Error bounds on the occupation of 17a in propylene oxide

Propylene oxide, C₃H₆O, has the SMILES CC1CO1, whose order numbers its heavy atoms. The conformer taken has these (x, y, z) in Å: C1 (0.20, −0.27, 1.21), C2 (−0.50, −0.17, −0.12), C3 (0.11, 0.52, −1.27), O4 (0.08, −0.91, −1.21), H on C1 (−0.12, 0.54, 1.88), H on C1 (−0.05, −1.22, 1.70), H on C1 (1.28, −0.22, 1.09), H on C2 (−1.59, −0.22, −0.09), H on C3 (−0.52, 0.98, −2.03), H on C3 (1.10, 0.98, −1.16). Ĥ is the Coulomb Hamiltonian of 8 electrons (24 more are frozen) in 8 orbitals: 13a² 14a² 15a² 16a² of Hartree–Fock (RHF) in cc-pVDZ, and the span of their 4 most occupied MP2 natural virtuals. Its rounded integrals define a finite-basis problem, not the continuum one. Energies are in mEh, with totals counted from E(RHF) = −191.921 Eh. The Fock levels are 13a −522 (31% on H), 14a −514 (32% on H), 15a −441 (71% on O4), 16a −427 (30% on C3), 17a 433, 18a 708 (48% on O4), 19a 845 and 20a 956. Percentages are uncertified weights of orbitals on atoms (all H together) and, below, of vectors in excitations i → a of the RHF determinant (only the largest are listed).

ψ is the lowest of 1764 ¹A states (in C₁), and A is the occupation of 17a, the number of electrons in that orbital. Operators are projected on these states. Enclose ⟨A⟩ in ψ from the means E, a and standard deviations σ, Δ of Ĥ, A in trial states φ: the normalized Møller–Plesset wavefunctions through a given order. A sharp floor under the second level may be used. Bounds are rounded outwards. Widths are taken from the printed bounds; other table entries, intermediate steps and diagnostics use unrounded values.

As an exception, ratios quoted in the text come from the printed numbers. Bounds on sin θ are rounded up, and the worst-case cos θ down.

The one-electron matrix of A has the rounded eigenvalues 0 (×7), 1. Filling the unrounded ones from either end with 4 pairs gives A₋ = 0 ≤ A ≤ A₊ = 2. The determinant is an eigenstate of A, with Δ = 0, and its σ² = 311² is 15% 15a 16a → 18a 20a, 12% 15a² → 20a² and 9.5% 14a 15a → 19a 20a. The second ¹A level (90% 15a → 17a), rounded down, is β = 423. A verified Cholesky factorization of Ĥ − β plus a rank-one term proves that only ψ lies below it (this step needs the whole matrix, and is not timed below).

Write ψ = φ cos θ + χ sin θ, with χ ⊥ φ. Any admixture of levels above β adds to the spread of φ's energy, so (Temple, Eckart) tan θ ≤ σ/(β − E), which for order 1 is 78.67/(423 + 43.8): at worst, sin θ = 0.167 and cos θ = 0.9859. If B ⪰ 0 has mean b in φ, Cauchy–Schwarz gives ⟨B⟩ ≥ ⟨ψ|B|φ⟩²/b ≥ (b cos θ − Δ sin θ)²/b for a positive bracket (Weinhold). Here a = 0.011 and Δ = 0.1329. For B = A the bracket is 0.011×0.9859 − 0.1329×0.167 = −0.011, which adds nothing to A₋. For B = 2 − A the bracket is 1.989×0.9859 − 0.1329×0.167 = 1.939, so ⟨A⟩ ≤ 2 − 1.939²/1.989 ≈ 0.11.

The same steps for each trial state, with the milliseconds taken to find it, give:
φ | dimension | ms | E | σ | a | Δ | sin θ ≤ | lower | upper
RHF | 1 | <0.1 | 0.0 | 311 | 0.000 | 0 | 0.593 | A₋ | 0.71
order 1 | 153 | 2 | −43.8 | 78.7 | 0.011 | 0.133 | 0.167 | A₋ | 0.11
order 2 | 1195 | 4 | −46.1 | 21.9 | 0.017 | 0.165 | 0.0467 | 0.004 | 0.037
order 3 | 1747 | 5 | −46.3 | 6.80 | 0.019 | 0.176 | 0.0145 | 0.014 | 0.025
order 4 | 1764 | 7 | −46.4 | 2.13 | 0.0195 | 0.179 | 0.00454 | 0.0178 | 0.0212
order 6 | 1764 | 9 | −46.4 | 0.241 | 0.01975 | 0.180 | 0.000513 | 0.01956 | 0.01994
order 8 | 1764 | 12 | −46.4 | 0.0290 | 0.019782 | 0.181 | 6.18×10⁻⁵ | 0.019759 | 0.019805

The width at order 8 is 0.23% of 0.0198, the distance from RHF's 0 to the uncertified true 0.0198.

Diagonalization (uncertified) gives E₀ = −46.36 and ⟨A⟩ = 0.0197855, and locates the slack. For some of the trial states, the table compares the bound on sin θ that an exact E₀ would allow with the true value, and then shows what the error χ is made of and how much it changes ⟨A⟩:
φ | E − E₀ | Eckart's √((E − E₀)/(β − E₀)) | true sin θ | χ | cosine of χ and (A − a)φ | linear term, sin 2θ ⟨χ, Aφ⟩ | ⟨A⟩ − a
order 1 | 2.6 | 0.075 | 0.039 | 59% doubles | 0.63 | 0.0066 | 0.0084
order 2 | 0.22 | 0.022 | 0.012 | 66% doubles | 0.72 | 0.0029 | 0.0030
order 3 | 0.022 | 0.0069 | 0.0038 | 64% doubles | 0.71 | 0.00095 | 0.00097
order 4 | 0.0024 | 0.0023 | 0.0013 | 62% doubles | 0.70 | 0.00032 | 0.00032
order 6 | 3.3×10⁻⁵ | 0.00027 | 0.00016 | 52% doubles | 0.59 | 3.4×10⁻⁵ | 3.4×10⁻⁵

At order 2, the bound on sin θ is 3.9 times the truth: it allows for an error only 469 above E₀, while the root-mean-square excitation is 1830.

With order 8's sin θ ≤ 6.18×10⁻⁵, other observables are bounded too:
observable | range | RHF | a | Δ | lower | upper
dipole moment μ_x, Σqx over all charges q, about the centre of nuclear charge (in D) | [−6, 6.9] | −0.4716 | −0.46910 | 1.79 | −0.46932 | −0.46887
spatial extent, Σr² over the 8 active electrons, about the centre of nuclear charge (in a₀²) | [44.1, 84.1] | 74.8695 | 74.7391 | 4.69 | 74.7384 | 74.7397

Varying C1–C2 (moving its two sides rigidly), with new orbitals, order 8 gives:
C1–C2 | β − E | σ | sin θ ≤ | range | a | Δ | lower | upper
1.30 Å | 472 | 0.0309 | 6.54×10⁻⁵ | [0, 2] | 0.020280 | 0.181 | 0.020256 | 0.020305
1.51 Å | 469 | 0.0290 | 6.18×10⁻⁵ | [0, 2] | 0.019782 | 0.181 | 0.019759 | 0.019805
1.80 Å | 479 | 0.0750 | 0.000157 | [0, 2] | 0.02132 | 0.194 | 0.02125 | 0.02138
2.00 Å | 440 | 0.143 | 0.000325 | [0, 2] | 0.04576 | 0.294 | 0.04556 | 0.04595
2.40 Å | 317 | 0.373 | 0.00118 | [0, 2] | 0.1400 | 0.506 | 0.1388 | 0.1413

So ⟨A⟩ is lower at 1.51 Å than at any other value shown.